The ground state's angular momentum in a quantum ring in a uniform field

The Hamiltonian H = (−i∇ − A)² + 4r² acts on the continuum ring 1/2 < r < 1, with ∂ψ/∂r = 0 at r = 1/2 and ψ = 0 at r = 1. The field is B = 10, in the hole too, plus a line of 2/3 flux quanta at the centre, so A_φ = (2/3)/r + 5r. Which angular factor e^(imφ) has the lowest level E, and what is E?

Bounds are rounded outwards (lower ones down, upper ones up). Gaps come from the printed numbers.

The enclosed flux is Φ = 2/3 + 5r² quanta, and sector m has the potential (m − Φ)²/r² + 4r². Since 23/12 ≤ Φ ≤ 17/3, any m < 1 or m > 6 has a higher potential everywhere than the nearer of those two, and can't be lowest. Put r = 1/2 + ½x and call the radial function f(x). For f > 0 obeying the boundary conditions, a sector's lowest level lies within the range of Hf/f (Barta). When its numerator and denominator are expanded in x^j(1 − x)^(n − j), with n the larger degree, Hf/f is a weighted mean of the ratios of their coefficients. Numerical solutions suggest separating the sectors at 16.4.

m = 3: Hf = [−(144 + 288x + 144x²)f″ − (144 + 144x)f′ + (205 − 636x + 726x² + 1044x³ + 261x⁴)f]/(36 + 72x + 36x²), with f′(0) = 0.
  f = (1 − x)(31 + 31x − 7x² − 40x³ + 32x⁴ − 7x⁵), f′ = −76x − 99x² + 288x³ − 195x⁴ + 42x⁵,
  Hf/f = (17299 + 58927x + 42395x² − 43054x³ + 29789x⁴ − 13756x⁵ − 15903x⁶ + 17886x⁷ + 1044x⁸ − 1827x⁹)/(1116 + 3348x + 3096x² − 828x³ − 1980x⁴ + 612x⁵ + 648x⁶ − 252x⁷).
The ratios are 17299/1116 ≈ 15.50, 214618/13392 ≈ 16.03, 1136575/70056 ≈ 16.22, 3356783/208332 ≈ 16.11, 6141346/386172 ≈ 15.90, 7277768/461628 ≈ 15.77, 5602736/356328 ≈ 15.72, 2702736/172080 ≈ 15.71, 748576/47520 ≈ 15.75, 92800/5760 ≈ 16.11, all below 16.4.

m = 1: Hf = [−(144 + 288x + 144x²)f″ − (144 + 144x)f′ + (157 + 804x + 1446x² + 1044x³ + 261x⁴)f]/(36 + 72x + 36x²).
  f = (1 − x)(3 + 3x − 2x²), f′ = −10x + 6x²,
  Hf/f = (1911 + 6915x + 9028x² + 5862x³ + 1023x⁴ − 1305x⁵ − 522x⁶)/(108 + 324x + 252x² − 36x³ − 72x⁴).
The ratios are 1911/108 ≈ 17.69, 18381/972 ≈ 18.91, 72268/3492 ≈ 20.70, 149344/6372 ≈ 23.44, 170592/6192 ≈ 27.55, 100480/3024 ≈ 33.23, 22912/576 ≈ 39.78, all above 16.4.

m = 2: Hf = [−(144 + 288x + 144x²)f″ − (144 + 144x)f′ + (37 + 84x + 1086x² + 1044x³ + 261x⁴)f]/(36 + 72x + 36x²).
  f = (1 − x)(45 + 45x − 42x² − 16x³ + 26x⁴ − 6x⁵), f′ = −174x + 78x² + 168x³ − 160x⁴ + 36x⁵,
  Hf/f = (26721 + 83205x + 50232x² − 20014x³ − 14341x⁴ − 16413x⁵ + 66x⁶ + 16452x⁷ + 522x⁸ − 1566x⁹)/(1620 + 4860x + 3348x² − 1980x³ − 1728x⁴ + 1080x⁵ + 504x⁶ − 216x⁷).
The ratios are 26721/1620 ≈ 16.49, 323694/19440 ≈ 16.65, 1677828/100548 ≈ 16.69, 4905914/293616 ≈ 16.71, 8946773/532980 ≈ 16.79, 10560988/624240 ≈ 16.92, 8052888/473364 ≈ 17.01, 3821120/225504 ≈ 16.94, 1033936/61776 ≈ 16.74, 124864/7488 ≈ 16.68, all above 16.4.

m = 4: Hf = [−(144 + 288x + 144x²)f″ − (144 + 144x)f′ + (661 − 1356x + 366x² + 1044x³ + 261x⁴)f]/(36 + 72x + 36x²).
  f = (1 − x)(5 + 5x + 2x² − 5x³ + x⁴), f′ = −6x − 21x² + 24x³ − 5x⁴,
  Hf/f = (4169 + 6029x + 12356x² + 4777x³ + 11098x⁴ + 207x⁵ − 4332x⁶ − 261x⁷ + 261x⁸)/(180 + 540x + 612x² + 144x³ − 252x⁴ − 108x⁵ + 36x⁶).
The ratios are 4169/180 ≈ 23.16, 39381/1980 ≈ 19.89, 171291/9432 ≈ 18.16, 438986/25236 ≈ 17.40, 723168/41148 ≈ 17.57, 783968/41544 ≈ 18.87, 539328/25200 ≈ 21.40, 209664/8352 ≈ 25.10, 34304/1152 ≈ 29.78, all above 16.4.

m = 5: Hf = [−(144 + 288x + 144x²)f″ − (144 + 144x)f′ + (1405 − 2076x + 6x² + 1044x³ + 261x⁴)f]/(36 + 72x + 36x²).
  f = (1 − x)(5 + 5x + x² − 3x³), f′ = −8x − 12x² + 12x³,
  Hf/f = (8177 + 4709x + 4879x² + 5871x³ + 12759x⁴ + 2331x⁵ − 2871x⁶ − 783x⁷)/(180 + 540x + 576x² + 144x³ − 180x⁴ − 108x⁵).
The ratios are 8177/180 ≈ 45.43, 61948/1800 ≈ 34.42, 204850/7596 ≈ 26.97, 387096/17424 ≈ 22.22, 465408/23256 ≈ 20.01, 366976/17856 ≈ 20.55, 173440/7200 ≈ 24.09, 35072/1152 ≈ 30.44, all above 16.4.

m = 6: Hf = [−(144 + 288x + 144x²)f″ − (144 + 144x)f′ + (2437 − 2796x − 354x² + 1044x³ + 261x⁴)f]/(36 + 72x + 36x²).
  f = (1 − x)(3 + 3x − 2x²), f′ = −10x + 6x²,
  Hf/f = (8751 + 2955x − 11732x² + 7662x³ + 4623x⁴ − 1305x⁵ − 522x⁶)/(108 + 324x + 252x² − 36x³ − 72x⁴).
The ratios are 8751/108 ≈ 81.03, 55461/972 ≈ 57.06, 134308/3492 ≈ 38.46, 165304/6372 ≈ 25.94, 118032/6192 ≈ 19.06, 51280/3024 ≈ 16.96, 10432/576 ≈ 18.11, all above 16.4.

So the ground state has m = 3. Polynomials fitted to flatten Hf/f about the numerical energies, checked exactly, for it and for m = 2, which lies about 0.828 higher:
degree | E ≥ | E ≤ | m = 2 level ≥ | ≤ | E's gap/splitting | seconds
3 | 14 | 26 | 14 | 32 | 14 | 0.009
4 | 13.8 | 21.8 | 15.6 | 19.9 | 9.7 | 0.01
6 | 15.85 | 15.96 | 16.709 | 16.755 | 0.13 | 0.02
8 | 15.8997 | 15.9071 | 16.7304 | 16.7327 | 0.0089 | 0.03
11 | 15.903266 | 15.903324 | 16.731532 | 16.731544 | 7.0e-5 | 0.04
15 | 15.90329464 | 15.90329480 | 16.731538065 | 16.731538081 | 1.9e-7 | 0.07

The candidate sectors' lowest levels are about 22.510 (m = 1), 16.7315 (m = 2), 15.9033 (m = 3), 19.757 (m = 4), 27.862 (m = 5) and 39.634 (m = 6).

The lowest sector as B is scaled, with the flux line fixed:
factor | m | lower | upper
0.3 | 1 | 14.9193 | 14.9194
0.55 | 2 | 15.0790 | 15.0791
0.85 | 2 | 15.7045 | 15.7046
1 | 3 | 15.9032 | 15.9033
1.1 | 3 | 15.8905 | 15.8906
So E is lower at factor 1.1 than at 1, although the field is stronger.